CH⁶⁺ at a bond length of 1.5, lowest π state: a two-sided bound from Temple's inequality, and the terms that raise the lower bound

An electron moves around two fixed nuclei on the z axis: A, of charge 6, at z = −0.75, and B, of charge 1, at z = 0.75. Its distances are a from A and b from B. E is the lowest level with angular momentum 1 about the z axis. In atomic units, without the constant Coulomb energy between A and B,
  H = −∇²/2 + V, with V = −6/a − 1/b.
The task is to bound E from both sides, without a basis set. Proved bounds are rounded outwards at each step, starting from unrounded values. The window and the final percentages come from the printed energies, and a number after “at most” is rounded up.

The configurations are |a − b| ≤ 1.5 ≤ a + b. Let c = (a² + b² − 2.25)/(2ab), the cosine of the angle between the directions to A and B. The lowest state is unique and has no nodes beyond those that its symmetry forces, so it is χ times a function of a and b, where χ = x + iy. As ∇²χ = 0, ∇²(χf) = χΔf, where Δf = ∇²f + 2∇χ·∇f/χ. Then
  |∇a|² = 1, |∇b|² = 1, ∇a·∇b = c, Δa = 4/a, Δb = 4/b.

Let E₁ be the next level among states of this form, or the start of their continuum if there is none. On these states (H − E)(H − E₁) ≥ 0, as no level lies between. For a trial state with mean ⟨H⟩ < E₁ and variance σ² = ⟨H²⟩ − ⟨H⟩², that gives
  ⟨H⟩ − σ²/(E₁ − ⟨H⟩) ≤ E ≤ ⟨H⟩ (Temple's inequality).
E₁ may be replaced by a proved lower bound that is still above ⟨H⟩, but not by a variational estimate, which is too high. So first bound E₁ from below.

Give the nuclei shares κ₁ and κ₂ of the kinetic energy, with κ₁ + κ₂ = 1. The two parts are hydrogen-like, with levels −18/(κ₁n²) and −1/(2κ₂n²) for n ≥ 2. At the best split, these add up to −(6/n₁ + 1/n₂)²/2. By Weyl's inequality, n₁ = n₂ = 2 bounds the lowest level, and n₁ = 3, n₂ = 2 the second. This proves E₁ ≥ −3.125.

That argument ignores how much the two nuclei's lowest orbitals overlap. The Birman–Schwinger principle uses it. Let T = (k² − ∇²)/2. The eigenvalues of T⁻¹(1/a) are 1/(kn) for n ≥ 2, and the largest belongs to the Sturmian χ exp(−ka). So in the inner product ⟨f|T|g⟩,
  kT⁻¹(6/a + 1/b) ≤ 7/3 + (6Π₁ + Π₂)/6,
where Π₁ and Π₂ project on the two nuclei's Sturmians. Their overlap is O = (1 + w + w²/3) exp(−w), with w = 1.5k, so the second largest eigenvalue of 6Π₁ + Π₂ is Λ = 3.5 − √(6.25 + 6O²). At most one level lies below −k²/2 if 7/3 + Λ/6 ≤ k. Iterate, working from unrounded values and rounding k up:
  k | O | Λ | 7/3 + Λ/6
  2.5 | 0.2219 | 0.9416 | 2.4903
The condition holds at k = 2.5, which proves E₁ ≥ −3.13.

The better of these is E₁ ≥ −3.125. Now take ψ = χP exp(−S). For any function g,
  H(χg exp(−S)) = χ(Wg + ∇S·∇g − Δg/2) exp(−S), with W = V + ΔS/2 − |∇S|²/2.
The variance is the mean square of Hψ/ψ − ⟨H⟩, the deviation of the local energy. Each round shows how much of it lies in a few regions, but chooses its term by scanning a fixed list of 16 terms for P and 3 for S. A constant in a denominator is tried at two values, and the better is used. Terms are ranked by the lower bound that they give. The best term, one of the next four, the one with the lowest ⟨H⟩ and a few drawn at random are shortlisted and optimized more thoroughly, and the best of them is kept. A large variational calculation, which is no part of the proof, is done first to set the regions and the constants, to measure gains and to judge when to stop.
The tables below are only computed. Those of the shortlists use unrounded values, and leave out near-ties with the best. For each state that is kept, P is optimized again after S is rounded, and ⟨H⟩ and σ² are enclosed by quadrature with rigorous error bounds.

Start with S = 2.99a + 0.09b and P = 1. The local energy is
  W = −0.02/a − 0.82/b − 4.4741 − 0.2691c,
so its mean and variance follow from those of its terms, which are shown rounded:
  term | mean | covariances with the terms so far
  1/a | 1.512541 | 0.75603
  1/b | 0.627738 | 0.02024, 0.026790
  c | 0.389791 | −0.10943, −0.052456, 0.14983
Then ⟨H⟩ ≈ −5.123989 and σ² ≤ 0.00551. Temple's correction is at most 0.00551/1.99 ≤ 0.00277, which proves −5.12676 ≤ E ≤ −5.12398.

Round 1. Of four regions, which may overlap, those with the most variance are:
  region | probability | share of σ² | mean deviation there
  b < 1 | 3% | 61% | −0.27
  a > 1.5 | 5% | 20% | 0.03
  c < −0.3 | 7% | 26% | −0.01
With S = αa + βb, some shortlisted terms for P have these values of ∇S·∇g − Δg/2:
  g = ab: −2a/b − 2b/a − c + αb + βa + αac + βbc
  g = a(a − b)²: 4a²/b − 14a − 2b²/a + 10b + 4ac − 2bc + 3αa² − 4αab + αb² − 2βa² + 2βab − 2αa²c + 2αabc + 3βa²c − 4βabc + βb²c
  g = (a − b)²: −4(a − b)/a + 4(a − b)/b + 2(c − 1) + 2α(1 − c)(a − b) + 2β(a − b)(c − 1)
With all the parameters optimized again for each shortlisted term:
  term | its coefficient | ⟨H⟩ | σ² | lower bound
  (a − b)²/(a + b) in P | 0.031 | −5.124422 | 0.00372 | −5.12628
  (a − b)² in S | −0.032 | −5.124936 | 0.00128 | −5.12557
  ab in P | −0.041 | −5.124424 | 0.00329 | −5.12607
  a(a − b)² in P | no gain (meaning under about 1% of what is left to gain)
  (a − b)² in P | 0.036 | −5.124949 | 0.00119 | −5.12554
Keep (a − b)² in P. Rounded, S = 2.915a + 0.17b and P = 1 + 0.036(a − b)².
Then ⟨H⟩ ≈ −5.1249778 and σ² ≤ 0.00114. Temple's correction is at most 0.00114/1.99 ≤ 5.73×10⁻⁴, which proves −5.125551 ≤ E ≤ −5.124977.

Round 2. Of four regions, which may overlap, those with the most variance are:
  region | probability | share of σ² | mean deviation there
  b < 1 | 3% | 28% | −0.01
  a > 1.5 | 5% | 35% | 0.052
  c < −0.3 | 7% | 12% | 0.027
With S = αa + βb, some shortlisted terms for P have these values of ∇S·∇g − Δg/2:
  g = 1/(2 + a): 2/(a(2 + a)²) − α/(2 + a)² − βc/(2 + a)² − 1/(2 + a)³
  g = 1/(1 + a + b): 2/(a(1 + a + b)²) + 2/(b(1 + a + b)²) − α(1 + c)/(1 + a + b)² − β(1 + c)/(1 + a + b)² − 2(1 + c)/(1 + a + b)³
With all the parameters optimized again for each shortlisted term:
  term | its coefficient | ⟨H⟩ | σ² | lower bound
  (a − b)³ in S | −0.0067 | −5.1249891 | 8.68×10⁻⁴ | −5.125423
  (a − b)²/(a + b) in P | −0.017 | −5.1250212 | 9.32×10⁻⁴ | −5.125487
  1/(2 + a) in P | −0.30 | −5.1250932 | 6.15×10⁻⁴ | −5.125401
  (a − b)/(a + b) in P | 0.034 | −5.1250258 | 8.60×10⁻⁴ | −5.125456
  1/(1 + a + b) in P | −0.24 | −5.1251567 | 4.02×10⁻⁴ | −5.125358
Keep 1/(1 + a + b) in P. Rounded, S = 2.94a + 0.2b and P = 1 + 0.034(a − b)² − 0.23/(1 + a + b).
Then ⟨H⟩ ≈ −5.1251534 and σ² ≤ 4.16×10⁻⁴. Temple's correction is at most 4.16×10⁻⁴/2.00 ≤ 2.08×10⁻⁴, which proves −5.125362 ≤ E ≤ −5.125153.

Round 3. Of four regions, which may overlap, those with the most variance are:
  region | probability | share of σ² | mean deviation there
  b < 1 | 3% | 64% | within ±0.0005
  a > 1.5 | 5% | 34% | 0.005
  c < −0.3 | 7% | 20% | 0.007
With S = αa + βb, some shortlisted terms for P have these values of ∇S·∇g − Δg/2:
  g = 1/(1 + b)²: 4/(b(1 + b)³) − 2β/(1 + b)³ − 2αc/(1 + b)³ − 3/(1 + b)⁴
  g = (a − b)³: −6(a − b)²/a + 6(a − b)²/b + 6(a − b)(c − 1) + 3α(1 − c)(a − b)² + 3β(a − b)²(c − 1)
  g = (a + b)²: −4(a + b)/a − 4(a + b)/b − 2(1 + c) + 2α(1 + c)(a + b) + 2β(1 + c)(a + b)
With all the parameters optimized again for each shortlisted term:
  term | its coefficient | ⟨H⟩ | σ² | lower bound
  1/(1 + b)² in P | 0.10 | −5.1251359 | 3.85×10⁻⁴ | −5.125328
  a(a − b)² in P | 0.0083 | −5.1251701 | 2.24×10⁻⁴ | −5.125282
  (a − b)³ in S | −0.0065 | −5.1251901 | 1.09×10⁻⁴ | −5.125245
  (a − b)³ in P | 0.0076 | −5.1251923 | 8.63×10⁻⁵ | −5.125235
  (a − b)/(a + b) in P | no gain
  (a + b)² in P | −0.0026 | −5.1251624 | 3.81×10⁻⁴ | −5.125353
  (a − b)² in S | 0.038 | −5.1251714 | 2.63×10⁻⁴ | −5.125303
Keep (a − b)³ in P. Rounded, S = 2.934a + 0.206b and P = 1 + 0.0506(a − b)² − 0.24/(1 + a + b) + 0.0076(a − b)³.
Then ⟨H⟩ ≈ −5.12519159 and σ² ≤ 8.87×10⁻⁵. Temple's correction is at most 8.87×10⁻⁵/2.00 ≤ 4.44×10⁻⁵, which proves −5.1252360 ≤ E ≤ −5.1251915.

Round 4. Of four regions, which may overlap, those with the most variance are:
  region | probability | share of σ² | mean deviation there
  b < 1 | 3% | 52% | 0.006
  a > 1.5 | 5% | 43% | 0.012
  c < −0.3 | 7% | 21% | −0.008
With S = αa + βb, some shortlisted terms for P have these values of ∇S·∇g − Δg/2:
  g = a: −2/a + α + βc
  g = 1/(1 + b): 2/(b(1 + b)²) − β/(1 + b)² − αc/(1 + b)² − 1/(1 + b)³
With all the parameters optimized again for each shortlisted term:
  term | its coefficient | ⟨H⟩ | σ² | lower bound
  a in P | −0.067 | −5.12519552 | 6.87×10⁻⁵ | −5.1252299
  (a − b)²/(a + b) in P | −0.0024 | −5.12519350 | 8.19×10⁻⁵ | −5.1252344
  ab in P | −0.010 | −5.12519775 | 6.59×10⁻⁵ | −5.1252307
  1/(1 + b) in P | 0.037 | −5.12519286 | 8.16×10⁻⁵ | −5.1252336
  (a − b)⁴ in S | −0.0030 | −5.12519656 | 2.94×10⁻⁵ | −5.1252113
Keep (a − b)⁴ in S, although ab in P gives a lower ⟨H⟩. Rounded, S = 2.937a + 0.203b − 0.003(a − b)⁴ and P = 1 + 0.0527(a − b)² − 0.235/(1 + a + b) + 0.0144(a − b)³.
Then ⟨H⟩ ≈ −5.12519642 and σ² ≤ 2.99×10⁻⁵. Temple's correction is at most 2.99×10⁻⁵/2.00 ≤ 1.50×10⁻⁵, which proves −5.1252115 ≤ E ≤ −5.1251964.
The last table's best bound is within the search's tolerance of the large calculation's E, so stop here.

The window is 1.5×10⁻⁵ wide, at most 3.0×10⁻⁶ of the binding energy below the continuum for this symmetry at 0. The large variational calculation gives E ≈ −5.1252021 and E₁ ≤ −2.63 (computed). So 62% of the window lies below E, and a better bound on E₁ could cut Temple's correction by at most 20%.